Raising a 2-RDM bound without knowing the answer: the valence electrons of BeC⁺ at 2.50 Å

BeC⁺, with its nuclei 2.50 Å apart along z. We keep 5 electrons in 8 delocalized ROHF/cc-pVDZ orbitals of the doublet, named by their main parts, and freeze the other 4. Filled in the mean field: 1 = s(C), 2 = σ(Be–C). Half filled: 3 = px(C). Empty: 4 = pz(Be) − σ*(Be–C), 5 = py(Be) + py(C), 6 = px(Be), 7 = py(Be) − py(C), 8 = pz(Be) + σ*(Be–C).

H = Σ h_pq E_pq + ½ Σ (pq|rs)(E_pq E_rs − δ_qr E_ps), where E_pq = a_p†a_q + b_p†b_q, and a and b annihilate up and down electrons. Our bounds are for this finite model, defined by these rounded integrals, with h_pq = h_qp, (pq|rs) = (qp|rs) = (rs|pq) and all others zero. Repulsion integrals under 15 were replaced by their mean field. All energies are in millihartree.
h11 = −2708, h22 = −1874, h33 = −2383, h44 = −1678, h55 = −1977, h66 = −1297, h77 = −1681, h88 = −1692, h12 = 80, h14 = −27, h18 = 138, h24 = −401, h28 = 145, h36 = 70, h48 = 420, h57 = 490
(11|11) = 574, (11|22) = 344, (11|33) = 570, (11|44) = 320, (11|55) = 427, (11|66) = 204, (11|77) = 343, (11|88) = 369, (22|22) = 342, (22|33) = 329, (22|44) = 305, (22|55) = 316, (22|66) = 301, (22|77) = 312, (22|88) = 342, (33|33) = 612, (33|44) = 307, (33|55) = 411, (33|66) = 197, (33|77) = 330, (33|88) = 354, (44|44) = 330, (44|55) = 295, (44|66) = 288, (44|77) = 299, (44|88) = 323, (55|55) = 373, (55|66) = 241, (55|77) = 331, (55|88) = 328, (66|66) = 366, (66|77) = 279, (66|88) = 295, (77|77) = 328, (77|88) = 319, (88|88) = 368
(12|12) = 54, (13|13) = 117, (14|14) = 46, (15|15) = 74, (17|17) = 44, (18|18) = 47, (24|24) = 90, (25|25) = 27, (26|26) = 48, (27|27) = 34, (28|28) = 65, (35|35) = 19, (38|38) = 15, (45|45) = 17, (46|46) = 31, (47|47) = 25, (48|48) = 95, (57|57) = 141, (68|68) = 17, (78|78) = 16
(11|12) = −41, (11|18) = −56, (11|24) = 140, (11|28) = −64, (11|36) = −35, (11|48) = −145, (11|57) = −180, (22|24) = 30, (22|28) = 22, (22|48) = −29, (33|12) = −48, (33|18) = −55, (33|24) = 134, (33|28) = −64, (33|36) = −41, (33|48) = −140, (33|57) = −175, (44|18) = −18, (44|28) = −21, (55|18) = −33, (55|24) = 64, (55|28) = −19, (55|36) = −17, (55|48) = −72, (55|57) = −95, (66|12) = 36, (66|24) = −54, (66|28) = 49, (66|48) = 41, (66|57) = 65, (77|18) = −19, (77|24) = 15, (77|48) = −26, (77|57) = −26, (88|12) = 20, (88|14) = 29, (88|18) = −31, (88|24) = 33, (88|48) = −34, (88|57) = −29
(12|14) = 43, (12|18) = −24, (12|24) = −27, (12|28) = 36, (12|48) = 24, (12|57) = 43, (13|23) = −17, (13|38) = −17, (14|18) = −39, (15|17) = −55, (15|27) = 20, (18|48) = 22, (18|57) = 27, (24|28) = −30, (24|36) = −15, (24|48) = −85, (24|57) = −92, (25|27) = 17, (25|47) = −21, (26|46) = −31, (26|68) = 16, (27|45) = −18, (27|47) = −17, (28|48) = 32, (28|57) = 56, (35|37) = −15, (36|48) = 16, (36|57) = 22, (48|57) = 89

We want a good lower bound on the energy E of the lowest doublet, and will compare with a trial state only at the end. The variational 2-RDM (two-electron reduced density matrix) lower bound, or bootstrap, is a semidefinite program. Its unknowns are the one- and two-body moments (expectation values), and it minimizes ⟨H⟩ under conditions that the true state meets. The moments that it finds, the minimizer, need not be those of any state. They can be taken real, and averaged over spin rotations and the changes of orbitals' signs that leave H unchanged. For an open shell, averaging over rotations makes the program smaller but the bound weaker. We start with the sum rules ⟨N⟩ = 5, ⟨E_pq N⟩ = 5⟨E_pq⟩ and ⟨S²⟩ = ¾, and with ⟨O†O⟩ ≥ 0 for every O that removes two electrons (the P condition), adds two (Q) or moves one (G). At each step we try further conditions, going on to larger ones, up to a limit, if none gains much. We shortlist them by their results, and from that list keep the cheapest that gains at least half as much as the best.

For orbital 1, say, α1 = a1†a1, β1 = b1†b1, α1′ = 1 − α1, n1 = E11, m1 = 2 − n1, q1 = n1 − 1, S1 is its spin, and z1, s1 and d1 project on zero, single and double occupation. Numbers are computed in floating point unless they are called proved. Proved bounds are rounded outwards. Unproved energies and gains can be off by 1 in their last digit, as we round them so that they add up. Working uses the printed numbers, an expectation value given without working uses the unrounded moments, and a 0 may be a small number rounded.

Step 1. P, Q and G give −7792.926. We show a few of the moments, rounded, in units of 10⁻⁴.
moment | meaning | minimizer
q3 | excess electrons in px(C) | −6081
n5 | electrons in orbital 5 | 4783
n4 | electrons in orbital 4 | 3600
m2n4 | holes in σ(Be–C) times electrons in orbital 4 | 4492
q3n5 | excess electrons in px(C) times electrons in orbital 5 | −3538
q3n4 | excess electrons in px(C) times electrons in orbital 4 | −3057
S2·S3 | spin correlation of σ(Be–C) and px(C) | −408
S2·S4 | spin correlation of σ(Be–C) and orbital 4 | −241
S3·S7 | spin correlation of px(C) and orbital 7 | −230
E42² | a pair from σ(Be–C) to orbital 4 | −4796
E31² | a pair from s(C) to px(C) | −2963
E75 | an electron from orbital 5 to orbital 7 | −2324

Erdahl's T1 condition is ⟨O†O + OO†⟩ ≥ 0 for any sum O of products of three annihilators. The three-body terms cancel. T2 is like T1, but for products of a creator followed by two annihilators. The negative eigenvalues of the whole T1 matrix, over spin orbitals, add up to −5218 in those units, with most weight on products of the orbitals 134 (13%), 135 (10%), 137 (10%) and 234 (8%). Those of T2 add up to −28261, led by 2†13 (4%), 1†12 (3%), 1†13 (3%) and 1†15 (3%).

To find the numbered tests, we scan thousands of simple inequalities at the minimizer, and pick a few that it breaks, favouring short ones with a large estimated gain.

T2′ extends T2 by letting each of its two squares add its own single annihilators, on any of the same orbitals, to O.
(1) This tests the amplitude for moving an electron from orbital 5 to orbital 7 with the T2′ operators u = b1†a1b5, v = α1′a7 and w = β1′a7, writing (u,v) for ⟨u†v + vu†⟩.
(u,u) = ⟨α1β1′β5 + α1′β1β5′⟩ = ⟨½ m1 − z1 − ⅔ S1·S5⟩ = ½(1585) − 739 − ⅔(161) ≈ −54, which is already impossible
(v,v) = ⟨α1′α7 + α1′α7′⟩ = ⟨½ m1⟩ = ½(1585) = 792.5
(w,w) = ⟨β1′α7 + β1′α7′⟩ = ⟨½ m1⟩ = ½(1585) = 792.5
(u,v) = ⟨−a7†b1†b5a1⟩ = ⟨⅙ E75m1 − ⅓ E71E15⟩ = ⅙(−705) − ⅓(−59) ≈ −98
(u,w) = ⟨a7†b1†b5a1⟩ = ⟨−⅙ E75m1 + ⅓ E71E15⟩ = −⅙(−705) + ⅓(−59) ≈ 98
(v,w) = ⟨α1′β1′⟩ = ⟨z1⟩ = 739
For O = 2u + v − w, (O,O) = 4(−54) + 792.5 + 792.5 + 4(−98) − 4(98) − 2(739) = −893, which is impossible.

(2) While s(C) holds one electron, the other orbitals have spin 0 or 1, to make ½ in all. Then S1·S = ½(S² + S1² − (S − S1)²) is ¾ or −¼. So S1·S ≤ ¾ s1.
⟨S1·S⟩ = ⟨¾ s1 + S1·S2 + S1·S3 + S1·S4 + S1·S5 + S1·S6 + S1·S7 + S1·S8⟩ = ¾(107) + (−74) + 197 + 71 + 161 + (−8) + 59 + (−12) ≈ 474
⟨¾ s1 − S1·S⟩ = ¾(107) − 474 ≈ −394, which is impossible.

(3) The spin of px(C) can couple to s(C) only while that holds one electron, and S1·S3 is −¾ in a singlet and ¼ in a triplet. So S1·S3 ≤ ¼ s1.
⟨¼ s1 − S1·S3⟩ = ¼(107) − 197 ≈ −170, which is impossible.

Braces limit O to some orbitals. Three sets in braces give the orbitals for each of O's three factors. Doublet or quartet limits O to that spin. We can ask that a few orbitals have a positive reduced density matrix, with only the electron numbers and spins that the other orbitals can complete. Its higher moments are new unknowns, shared with any other condition on those orbitals.
A condition's cost is its number of Lagrange multipliers: one for an equation or inequality, and r(r + 1)/2 for each spin block with r rows, which makes 6304 for P, Q and G. Its least eigenvalue is that of its matrix at the current minimizer, in the moments' units, with a row for each distinct product of operators. Its gain is the rise in the bound when we add it and solve again. A density matrix has a row for each allowed state. Higher moments are chosen to make the least eigenvalue as large as possible, even where kept conditions share them.
To search for good orbitals for a type of condition, we estimate the gains of many choices, solve with up to three of the most promising, and list the best. Other candidates may just take the orbitals of a numbered test. In all we solve with 13 conditions, and list 9.
condition | cost | least eigenvalue | gain
(2) alone | 1 | – | 2.321
(3) alone | 1 | – | 1.159
(2) for every choice of orbitals | 8 | – | 2.350
T2 on {1,2,4}†{1}{3,5,7} | 216 | −371 | 5.895
density matrices of all pairs | 420 | −85 | 2.436
T2′ on {1,5,7} | 606 | −334 | 2.745
quartet T1 on {1,2,3,4,5,6,8} | 630 | −87 | 0.067
T2′ on {1}†{1,2}{2,3,4,5,7,8} | 769 | −346 | 7.465
density matrix of {1,2,5,7} | 847 | −11 | 8.130
We keep T2 on {1,2,4}†{1}{3,5,7}, and the bound rises to −7787.031.

Step 2. The unit is now 10⁻³. From here on we mostly pick moments that have changed a lot, or that a test below depends on.
moment | meaning | last minimizer | minimizer
m1 | holes in s(C) | 159 | 130
n6 | electrons in px(Be) | 20 | 19
S1·S5 | spin correlation of s(C) and orbital 5 | 16 | 0
S4·S5 | spin correlation of orbital 4 and orbital 5 | 8 | 31
E84E75 | electrons from orbital 4 to orbital 8 and from orbital 5 to orbital 7 | 7 | −4

The negative eigenvalues of T1 add up to −265, led by 134 (15%), 228 (7%), 135 (6%) and 137 (6%). Those of T2 add up to −2440, led by 1†12 (3%), 2†13 (3%), 1†18 (3%) and 2†18 (3%).

(4) An odd number of electrons in px(C) leaves a net spin. With Y = q3 and T = S3 + 2 S6, Y + 2Tz is odd, so its square is at least 1, and averaging over rotations gives 3Y² + 4T² ≥ 3.
⟨Y²⟩ = ⟨1 − s3⟩ = 1000 − 322 = 678
⟨T²⟩ = ⟨¾ s3 + 3 s6 + 4 S3·S6⟩ = ¾(322) + 3(3) + 4(−8) = 218.5
⟨3Y² + 4T² − 3⟩ = 3(678) + 4(218.5) − 3000 = −92, which is impossible.

(5) This tests the amplitude for moving an electron from σ(Be–C) to orbital 4 with the T2′ operators u = a1E14, v = m1a4 and w = a1E12.
(u,u) = ⟨m1 − z1 − 2 S1·S4⟩ = 130 − 56 − 2(10) = 54
(v,v) = ⟨m1 + 2 z1⟩ = 130 + 2(56) = 242
(w,w) = ⟨m1 − z1 − 2 S1·S2⟩ = 130 − 56 − 2(−5) = 84
(u,v) = ⟨½ m1 + z1⟩ = ½(130) + 56 = 121
(u,w) = ⟨−½ E42m1 + E41E12⟩ = −½(20) + (−19) = −29
(v,w) = 0
For O = 4u − 2v + w, (O,O) = 16(54) + 4(242) + 84 − 16(121) + 8(−29) − 4(0) = −252, which is impossible.

Three-positivity is ⟨O†O⟩ ≥ 0 for every O with terms of degree one and three, with the three-body moments as new unknowns.
We solve with 14 conditions, and list 9.
condition | cost | least eigenvalue | gain
density matrix of {3,6} | 15 | −0.96 | 0.084
T2′ on {1}†{1}{2,4} | 58 | −19 | 0.911
T2 on {1,8}†{1,2,4}{1,2,8} | 484 | −33 | 3.460
T2′ on {1,2,4} | 606 | −27 | 1.389
quartet T1 on {1,2,3,4,5,6,7} | 630 | 3.9 | 0.000
T2′ on {1,8}†{1,4,8}{2,4,8} | 744 | −35 | 3.656
density matrix of {1,2,5,7} | 847 | −0.43 | 4.241
density matrix of {1,2,4,8} | 847 | −1.1 | 9.653
three-positivity on {1,2,4} | 1094 | −14 | 1.690
We keep the density matrix of {1,2,4,8}, and the bound rises to −7777.378.

Step 3.
moment | meaning | last minimizer | minimizer
m1 | holes in s(C) | 130 | 102
n4 | electrons in orbital 4 | 379 | 270
s3 | px(C) singly occupied | 322 | 386
E42² | a pair from σ(Be–C) to orbital 4 | −492 | −528
E21q3 | an electron from s(C) to σ(Be–C), times excess electrons in px(C) | 1 | 19

The negative eigenvalues of T1 add up to −177, led by 135 (13%), 157 (12%), 245 (10%) and 155 (10%). Those of T2 add up to −1442, led by 7†34 (4%), 4†45 (3%), 2†24 (3%) and 5†24 (3%).

(6) This tests the amplitude for moving an electron from s(C) to σ(Be–C) with the T2′ operators u = a1E13, v = m1a3, w = E21a3 and x = E31a2.
(u,u) = ⟨m1 − z1 − 2 S1·S3⟩ = 50
(v,v) = ⟨m1 + 2 z1⟩ = 184
(w,w) = ⟨½ m1 + ½ m2 − ½ m1m2 − ½ m1q3 + ½ m2q3 − 2 S1·S2⟩ = 73
(x,x) = ⟨1 − ½ m1 − ½ m2 − q3 + ½ m1m2 + ½ m1q3 + ½ m2q3 − 2 S1·S3⟩ = 1304
(u,v) = ⟨½ m1 + z1⟩ = 92
(u,w) = ⟨½ E21m1 − ½ E31E23⟩ = 0
(u,x) = ⟨−½ E31E32⟩ = −44
(v,w) = ⟨½ E21 + E21m1 + ½ E21q3⟩ = 34
(v,x) = ⟨½ E31E32⟩ = 44
(w,x) = ⟨−½ E32²⟩ = −28
For O = 20u − 11v + 5w + x, (O,O) = 400(50) + 121(184) + 25(73) + 1304 − 440(92) + 200(0) + 40(−44) − 110(34) − 22(44) + 10(−28) = −1835, which is impossible.

We solve with 24 conditions, and list 12. From a long list like this one we also drop some at random, but never the best of all.
condition | cost | least eigenvalue | gain
density matrices of all pairs | 420 | −3.1 | 0.141
T2′ on {1,2,3} | 606 | −5.8 | 0.437
density matrix of {1,2,3,8} | 847 | −0.30 | 2.167
density matrix of {1,2,5,7} | 847 | −0.49 | 4.510
three-positivity on {1,2,3} | 1094 | −3.6 | 0.552
T2 on {1,2,4}†{5,7}{1,2,4,8} | 1476 | −34 | 1.317
quartet T1 | 1596 | −2.5 | 0.013
density matrices of {1,2,3,8} and {2,4,5,7} | 1694 | −1.0 | 3.978
T1 on {1,2,3,4,5,7} | 2695 | −18 | 1.384
T2′ on {2,4,5,7} | 2928 | −39 | 0.818
quartet T2 on {1,2,3,6}†{1,3,4,5,6,7}{2,3,4,5,6,7} | 3570 | −12 | 0.693
T2′ on {1,2,4,5,7}†{1,2,4,5}{2,4,5,7} | 9150 | −42 | 2.769
We keep the density matrix of {1,2,5,7}, and the bound rises to −7772.868.

Step 4. The unit is now 10⁻⁴.
moment | meaning | last minimizer | minimizer
m1 | holes in s(C) | 1018 | 894
n5 | electrons in orbital 5 | 4883 | 3883
s3 | px(C) singly occupied | 3863 | 4819
S3·S6 | spin correlation of px(C) and px(Be) | −108 | −141
E51² | a pair from s(C) to orbital 5 | −859 | −1096

The negative eigenvalues of T1 add up to −1214, led by 135 (17%), 245 (17%), 137 (9%) and 134 (8%). Those of T2 add up to −7973, led by 1†13 (5%), 6†36 (4%), 4†45 (4%) and 2†24 (3%).

(7) The spin of px(Be) can't pair fully with s(C) and px(C) at once. They have spin j ≤ 1, and its product with a spin ½ is at least −(j + 1)/2. So S6·(S1 + S3) ≥ −s6.
⟨s6 + S1·S6 + S3·S6⟩ = 64 + (−10) + (−141) = −87, which is impossible.

(8) This tests the amplitude for moving an electron from s(C) to orbital 8 with the T2′ operators u = a1E13, v = m1a3, w = E83a1 and x = E32a1.
(u,u) = ⟨m1 − z1 − 2 S1·S3⟩ = 455
(v,v) = ⟨m1 + 2 z1⟩ = 1648
(w,w) = ⟨1 − ½ m1 + q3 − ½ n8 − ½ m1q3 + ½ m1n8 − ½ q3n8 − 2 S3·S8⟩ = 4484
(x,x) = ⟨1 − ½ m1 − ½ m2 − q3 + ½ m1m2 + ½ m1q3 + ½ m2q3 − 2 S2·S3⟩ = 12671
(u,v) = ⟨½ m1 + z1⟩ = 824
(u,w) = ⟨½ E81m1 + E31E83⟩ = 966
(u,x) = ⟨E31E32⟩ = 699
(v,w) = ⟨−½ E81m1 + ½ E31E83⟩ = 461
(v,x) = ⟨½ E31E32⟩ = 349
(w,x) = ⟨E23E83⟩ = −108
For O = 20u − 9v − 3w − x, (O,O) = 400(455) + 81(1648) + 9(4484) + 12671 − 360(824) − 120(966) − 40(699) + 54(461) + 18(349) + 6(−108) = −41477, which is impossible.

We solve with 13 conditions, and list 11.
condition | cost | least eigenvalue | gain
(7) alone | 1 | – | 0.097
(8) with any coefficients | 10 | −87 | 0.407
density matrix of {1,3,6} | 104 | −4.1 | 0.190
T2′ on {1,3,8}†{1}{2,3} | 231 | −75 | 0.462
density matrices of all pairs | 420 | −16 | 0.132
quartet T1 | 1596 | 27 | 0.000
T2′ on {1,3,6,8}†{1,3}{2,3,4,6} | 3034 | −107 | 1.132
three-positivity on {1,2,3,8} | 5732 | −89 | 1.763
all of T1 | 15792 | −148 | 1.453
T2 on {1,2,3,4,6,8}†{1,2,4}{2,3,5,6,7} | 18795 | −180 | 1.788
three-positivity on {1,2,3,6,8} | 21330 | −101 | 2.734
We keep three-positivity on {1,2,3,8}, and the bound rises to −7771.105.

Step 5.
moment | meaning | last minimizer | minimizer
q3 | excess electrons in px(C) | −4805 | −6421
s3 | px(C) singly occupied | 4819 | 3095
q3n7 | excess electrons in px(C) times electrons in orbital 7 | −1057 | −1495
S3·S6 | spin correlation of px(C) and px(Be) | −141 | −167
E75 | an electron from orbital 5 to orbital 7 | −1725 | −2417

The negative eigenvalues of T2 add up to −6931, led by 6†36 (6%), 4†45 (5%), 6†34 (5%) and 2†24 (4%).

(9) An odd number of electrons in px(C) and orbital 7 leaves a net spin. With Y = q3 + n7 and T = S3 + 2 S6 + S7, Y + 2Tz is odd, so 3Y² + 4T² ≥ 3.
⟨Y²⟩ = ⟨1 + n7 − s3 + 2 d7 + 2 q3n7⟩ = 10000 + 1701 − 3095 + 2(55) + 2(−1495) = 5726
⟨T²⟩ = ⟨¾ s3 + 3 s6 + ¾ s7 + 4 S3·S6 + 2 S3·S7 + 4 S6·S7⟩ = ¾(3095) + 3(51) + ¾(1592) + 4(−167) + 2(−73) + 4(−5) ≈ 2834
⟨3Y² + 4T² − 3⟩ = 3(5726) + 4(2834) − 30000 = −1486, which is impossible.

(10) The spin of px(Be) can't pair fully with px(C) and orbital 5 at once. They have spin j ≤ 1. So S6·(S3 + S5) ≥ −s6.
⟨s6 + S3·S6 + S5·S6⟩ = 51 + (−167) + (−2) = −118, which is impossible.

We solve with 8 conditions, and list 6.
condition | cost | least eigenvalue | gain
(9) alone | 1 | – | 0.113
T2 on {5,6,7}†{6}{3,5} | 99 | −87 | 0.397
density matrix of {3,5,6} | 104 | −5.4 | 0.380
density matrix of {3,5,6,7} | 847 | −2.0 | 0.571
three-positivity on {3,5,6,7} | 5732 | −46 | 0.526
three-positivity on {1,2,3,6,8} | 21330 | −63 | 0.971
We keep the density matrix of {3,5,6,7}, and the bound rises to −7770.534.

We stop here, as the conditions' gains have become small next to their total so far.

How much is still missing? The bound has risen by 22.392, while the sum of T2's negative eigenvalues, in units of 10⁻³, has gone from −2826 to −489. But that sum can't see what T2 itself misses, so a small one doesn't mean a small gap. To know, we need an upper bound.
A configuration lists the number of electrons in each orbital. The upper bound comes from a trial state, here the lowest doublet eigenvector, at −7758.372. Its main configurations, with their weights rounded down, are 22001000 60.2%, 22000010 20.0%, 20021000 5.6%, 21011000 3.4%, 20020010 2.5%, 21010010 1.8%. So the gap was 34.554 and is now 12.162, with 65% of it closed.

These five additions cost 8489. Leaving out each addition in turn would lose 0.000, 8.041, 4.567, 2.031 and 0.571. So T2 on {1,2,4}†{1}{3,5,7} could now be dropped. For comparison, P, Q and G would leave 26.589 with all of T1 at a cost of 15792, or 6.112 with all of T2′ at a cost of 164856.

For the member of the multiplet with Sz = S, which S₊ annihilates, instead of the average over rotations, P, Q and G alone would cost 18200 and leave an energy gap of 22.153.

For the conditions that we kept, the Lagrange multipliers write H as a constant plus terms with nonnegative expectation values (a sum-of-squares certificate, too long to print). Rounding them and the trial state, checking in exact arithmetic and rounding the result outwards proves −7770.534 ≤ E ≤ −7758.372.
Evaluating the certificate in the trial state shows where the remaining gap is, rounded so as to add up: 1.875 in P, 0.905 in Q, 5.723 in G, 1.575 in the density matrix of {1,2,4,8}, 0.591 in the density matrix of {1,2,5,7}, 0.756 in three-positivity on {1,2,3,8} and 0.737 in the density matrix of {3,5,6,7}. The other condition has under 0.001.